Grand potential of free fermions on the cubic lattice with axial second neighbours at T = 1/2

The infinite cubic lattice with axial second neighbours has a site at each integer (r₁,r₂,r₃). Sites that differ by (1,0,0), (0,1,0) or (0,0,1) share a bond of type 1, and those that differ by (2,0,0) share a bond of type 2. Spinless fermions hop with the one-particle matrix h, whose elements are −2 on type 1 and −1 on type 2, with site energies −1 measured from the chemical potential. With Boltzmann's constant 1, bound W = −1/2 − T ln 2 − Ω, where Ω is the grand potential per site.

Bounds are rounded outwards (lower ones down, upper ones up), and the gaps between them come from the printed numbers.

Over h's eigenvalues ε, Ω = ⟨ε⟩/2 − T⟨ln 2cosh(ε/2T)⟩. So W is the mean of g(x) = (1/2) ln cosh(√x) over the spectrum of x = h². As a sum of T ln(1 + x/ν²) over Matsubara frequencies ν, g has derivatives of alternating sign. The largest absolute row sum of h is 15, so x ≤ 225.

Summing the squares in a row of hᵏ gives the diagonal of h²ᵏ.
h²: 6×2² + 3×1² = 27; h⁴: 27² + 14×8² + 2×6² + 18×4² + 2×1² = 1987; h⁶: 2×150² + 4×138² + 103² + 2×90² + 16×48² + 8×36² + 2×26² + 36×24² + 2×15² + 12×12² + 4×8² + 10×6² + 2×1² = 220101.

For k = 0, 1, …, the moments mₖ = ⟨xᵏ⟩ begin 1, 27, 1987, 220101, 30450547, 4784585377, 811549503469. The means of (225 − x)xᵏ begin 198, 4088, 226974, 19072178, 2066787698, 264982206356.

A Gauss, Radau or Lobatto rule replaces the spectrum by a few weighted nodes with the same moments up to order K, fixing none, one or both ends of x's range as nodes. The others are the roots of a polynomial that is orthogonal under the weight which vanishes at those ends. The rule integrates a Hermite interpolant of g, whose remainder has one sign, so rules with a node at 0 give lower bounds and the others upper bounds.
K = 1: Lobatto gives (22/25) g(0) + (3/25) g(225), so W ≥ 0.858.
   Gauss gives g(27), so W ≤ 2.252.
K = 2: Radau gives 0.6331 g(0) + (729/1987) g(1987/27), so W ≥ 1.446.
   Radau gives 0.9689 g(2044/99) + 0.03109 g(225) ≈ 1.866 + 0.222, so W ≤ 2.088.
K = 3: Lobatto gives 0.5528 g(0) + 0.43444 g(55.522) + 0.01279 g(225) ≈ 0 + 1.4680 + 0.0915, so W ≥ 1.559.
   Gauss, from the roots of 629x² − 83226x + 997279, gives 0.87058 g(13.325) + 0.1294 g(119.0) ≈ 1.288 + 0.661, so W ≤ 1.949.
K = 4: Radau, from the roots of x² − 192.94x + 6046.8, gives 0.4671 g(0) + 0.4802 g(39.38) + 0.05269 g(153.6) ≈ 0 + 1.340 + 0.308, so W ≥ 1.648.
   Radau, from the roots of x² − 100.904x + 936.971, gives 0.80397 g(10.347) + 0.18911 g(90.557) + 0.006915 g(225) ≈ 1.0151 + 0.8343 + 0.0495, so W ≤ 1.899.

Gaps are relative to the last row's midpoint, W ≈ 1.78, and some odd K are skipped.
K | W ≥ | W ≤ | gap/W
5 | 1.684 | 1.856 | 9.7%
6 | 1.716 | 1.836 | 6.7%
7 | 1.732 | 1.819 | 4.9%
8 | 1.746 | 1.809 | 3.5%
10 | 1.761 | 1.796 | 2.0%
12 | 1.768 | 1.789 | 1.2%
14 | 1.773 | 1.785 | 0.67%
These rules and 14 exact moments took 0.2 s. The high-temperature series begins 27/4 − 1987/24 + 73367/30 − 517659299/5040 ≈ −100341, with growing terms. At K = 8, knowing only x ≤ 450 gives W ≤ 1.816, and having no ceiling W ≤ 1.819, which multiply the gap by 1.1 and 1.2.

The derivatives of ½√x tanh(√x/2T) and of √x alternate too. At K = 14, the first gives the energy −2.584 ≤ ⟨H − μN⟩ ≤ −2.543 per site, hence for the entropy s = (⟨H − μN⟩ − Ω)/T, 0.07 ≤ s ≤ 0.18. The second gives −2.618 ≤ Ω ≤ −2.548 at T = 0.